Three proposed lower bounds for three attracting masses, 1, 1 and 3

In the 3D continuum (ħ = 1), three particles with masses 1, 1 and 3 have
H = p₁²/2 + p₂²/2 + p₃²/6 − 3/r₁₂ − 5/r₁₃ − 3/r₂₃.
E is the bottom of the spectrum at zero total momentum, with no exchange symmetry imposed.
Test these claims.
(a) E is concave in the inverse masses and couplings, so they may be replaced by their means, 7/9 and 11/3. Hall and Post's bound then gives E ≥ −(9/8)·(11/3)²/(7/9).
(b) The local energy of exp(−3r₁₂/2 − 15r₁₃/4 − 9r₂₃/4) is −15 − (45/8)·cos θ₁ − (27/8)·cos θ₂ − (45/16)·cos θ₃, with θᵢ the angle at i. A triangle's cosines sum to at most 3/2, at 60°, so E ≥ −15 − (45/8 + 27/8 + 45/16)/2.
(c) Replace each −g/r by its tangent in r², −3g/(2d) + gr²/(2d³), with g/d³ = 7mᵢmⱼ. All six modes then have frequency √35, so E ≥ 3√35 − 1.5·(63^(1/3) + 525^(1/3) + 189^(1/3)).

Final and intermediate bounds are rounded outwards (lower ones down, upper ones up) unless marked otherwise, with their coefficients rounded in the safe direction. The gap comes from the printed bounds.

1. A trial state. Any state's mean energy bounds E from above. Put r₁₂ = x + y, r₁₃ = x + z, r₂₃ = y + z, with volume r₁₂r₁₃r₂₃ dx dy dz. For the weight exp(−αx − βy − γz), let Π = αβγ. In units of 1/Π³, the overlap (the integral of 1) is 2(α + β + γ)(αβ + αγ + βγ) − 4Π, and the integral of 1/r₁₂ is 2α²β² + (α + β + γ)Π. By parts, ψ = e^(−F) has ⟨p²⟩ = ⟨∇²F⟩/2. Take ψ = exp(−r₁₂/2 − 3r₁₃/2 − r₂₃).
ψ² has (α, β, γ) = (4, 3, 5), Π = 60 and overlap 2·12·47 − 4·60 = 888. 1/r₁₂ gives 2·12² + 720 = 1008, 1/r₁₃ gives 2·20² + 720 = 1520 and 1/r₂₃ gives 2·15² + 720 = 1170.
Then p₁² gives (1/2)·1008 + (3/2)·1520 = 2784, p₂² gives (1/2)·1008 + 1170 = 1674 and p₃² gives (3/2)·1520 + 1170 = 3450. The kinetic energy is (1/2)·2784 + (1/2)·1674 + (1/6)·3450 = 2804 and the net attraction is 3·1008 + 5·1520 + 3·1170 = 14134.
Multiplying the exponents by λ gives ⟨H⟩ ≤ 3.1577λ² − 15.916λ. At λ ≈ 2.520, E ≤ −15.916²/(4·3.1577) ≤ −20.05.

2. A bound that holds. Each of these momenta is conjugate to its pair's separation, and is squared using p₁ + p₂ + p₃ = 0:
k₁₂ = 0.4p₁ − 0.6p₂, k₁₂² = 0.4p₁² + 0.6p₂² − 0.24p₃²
k₁₃ = 2p₁/3 − p₃/3, k₁₃² = 2p₁²/3 − 2p₂²/9 + p₃²/3
k₂₃ = 0.8p₂ − p₃/5, k₂₃² = −0.16p₁² + 0.8p₂² + p₃²/5
The kinetic energy is at least 0.466k₁₂² + 0.574k₁₃² + 0.434k₂₃², term by term:
p₁²: 0.4·0.466 + (2/3)·0.574 − 0.16·0.434 ≤ 1/2
p₂²: 0.6·0.466 − (2/9)·0.574 + 0.8·0.434 ≤ 1/2
p₃²: −0.24·0.466 + (1/3)·0.574 + 0.2·0.434 ≤ 1/6
As ak² − g/r ≥ −g²/(4a), E ≥ −(9/0.466 + 25/0.574 + 9/0.434)/4 ≥ −20.91.

3. The claims.
(a) comes to −19.45 (rounded down), and is false: the trial state lies at least 0.6 below it. Concavity runs the other way: the symmetric system is the mean of the six relabellings of this one, so its energy is at least E.
(b) comes to about −20.906. That's true, as it doesn't exceed the bound −20.91 before that was rounded down, but the argument fails. With unequal weights the equilateral triangle isn't the worst: the cosine terms reach ((45/8)·(27/8)/(45/16) + (45/8)·(45/16)/(27/8) + (27/8)·(45/16)/(45/8))/2 ≈ 6.563, not 5.906.
(c) comes to −8.93 (rounded down), and is false: the trial state lies at least 11.12 below it. −1/r is concave in r², so its tangents lie above it, and the number is an upper bound.

Result: −20.91 ≤ E ≤ −20.05. The gap is 4.3% of the trial state's total binding, 20.05.